How low can the lattice energy of rigid-ion ThZrO₄ be, over all crystal structures?

Ions are modelled as classical hard spheres with central point charges: Th⁴⁺ of radius 1.05 Å, Zr⁴⁺ of radius 0.75 Å and O²⁻ of radius 1.4 Å. Two ions that don't overlap have the energy Z_i Z_j/r, with r in Å, so the unit is e²/(4πε₀ Å), about 14.4 eV. The radii only define a model, which needn't reproduce a real compound. Bound E₀, the infimum of the Ewald energy per formula unit over all periodic arrangements with the composition ThZrO₄, at any density and with any cell.

Bounds are rounded outwards (lower ones down, upper ones up), and the separate crystals' energies up. Gaps come from the printed bounds, as does the final percentage saved, which is rounded up.

Onsager spreads each charge over its ion's surface. By Newton's theorem no pair energy changes, and the total with the self-energies Z²/(2R) is a nonnegative field energy. So E₀ ≥ −(16/1.05 + 16/0.75 + 16/1.4)/2 ≈ −(15.2381 + 21.3333 + 11.4286)/2 ≥ −24.00. Shells of like sign may overlap, since that only lowers their repulsion. So the cations' shells can grow by δ if the anions' shrink by δ. The best δ solves 16/(1.05 + δ)² + 16/(0.75 + δ)² = 16/(1.4 − δ)², and δ = 0.46 gives E₀ ≥ −(16/1.51 + 16/1.21 + 16/0.94)/2 ≈ −(10.596 + 13.2231 + 17.0213)/2 ≥ −20.43.

The contact distances are Th–Th 2.1, Th–Zr 1.8, Th–O 2.45, Zr–Zr 1.5, Zr–O 2.15, O–O 2.8, and the radius ratios are 0.75 and 0.54. Each structure type (or its antitype) below has its free parameters tuned within a range and is shrunk until ions touch. Only the nearest shells are listed.
type | O around Th | O around Zr | touching, to 0.5% | volume (Å³) | E, at most
zircon (c/a = 1.02) | 4 at 2.45, 4 at 2.68 | 4 at 2.15, 8 at 4.09 | Th–O, Zr–O, O–O | 115 | −16.064
TlAlF₄ (c/a = 1.65) | 8 at 3.35, 8 at 4.15 | 6 at 2.15, 16 at 4.81 | Zr–O, O–O | 132 | −14.838
The first is I4₁/amd (origin choice 1) with a = 7.665 and c/a = 1.022, Th at (0, 0, 0), Zr at (0, 0, 1/2), O at (0, 0.183, 0.292). Separate crystals, ThO₂ (fluorite type, −8.226) + ZrO₂ (rutile type, −8.927), give −17.153, which is lower.
The zircon type lies 4.366 above the better smearing bound. No shells overlap in it, so all of that is field energy.

More generally, replace each pair energy by a smooth h_ij(r) that is no larger beyond contact. If the matrix of Fourier transforms ĥ_ij(k) is positive semidefinite, the sum of h over all pairs and self-pairs is a sum of squares over k, so E₀ ≥ −[h_ThTh(0) + h_ZrZr(0) + 4h_OO(0)]/2. A semidefinite program takes h_ij as a Gaussian-smoothed pair energy plus a polynomial in r² times a Gaussian, and interval arithmetic verifies it. Its dual is the relaxed optimum, a set of neighbour shells (uncertified, and counted only above 0.02 neighbours) that no crystal need have. Gaps are relative to the best lattice energy found.
method | O touching Th | O touching Zr | h_ThTh(0), h_ZrZr(0), h_OO(0) | lower bound | gap | seconds (per Gaussian width)
ionic radii | – | – | 15.238, 21.333, 2.857 | −24.00 | 40% | –
shifted radii | – | – | 10.5960, 13.2231, 4.2553 | −20.43 | 19% | –
degree 3 | 8.99 | 9.83 | 8.2857, 9.8940, 4.6203 | −18.34 | 6.9% | 0.2
degree 7 | 8.07 | 8.95 | 8.497, 10.158, 4.267 | −17.862 | 4.1% | 0.7
degree 15 | 8.1 | 8.76 | 8.496, 10.145, 4.252 | −17.825 | 3.9% | 1.2
degree 23 | 8.1 | 8.75 | 8.496, 10.144, 4.252 | −17.824 | 3.9% | 2.0
So −17.824 ≤ E₀ ≤ −17.153.

nearest shells | relaxed optimum | zircon type
Th around Th | 3.02 at 4.01, 17 at 6.29 | 4 at 4.30, 8 at 6.69
Zr around Th | 8.71 at 3.71, 5.48 at 5.98 | 2 at 3.92, 4 at 4.30
O around Th | 8.1 at 2.45, 10.9 at 4.08 | 4 at 2.45, 4 at 2.68
Zr around Zr | 6.18 at 3.40, 16.8 at 5.66 | 4 at 4.30, 8 at 6.69
O around Zr | 8.75 at 2.15, 12.5 at 3.74 | 4 at 2.15, 8 at 4.09
O around O | 11.1 at 2.80, 14.4 at 4.30 | 2 at 2.81, 4 at 3.42
Without the hard cores between like charges, the bound falls to −18.29, and the optimum has O–O pairs at 2.50.

So forming ThZrO₄ from the separate crystals above can save at most 4.0% of their lattice energy.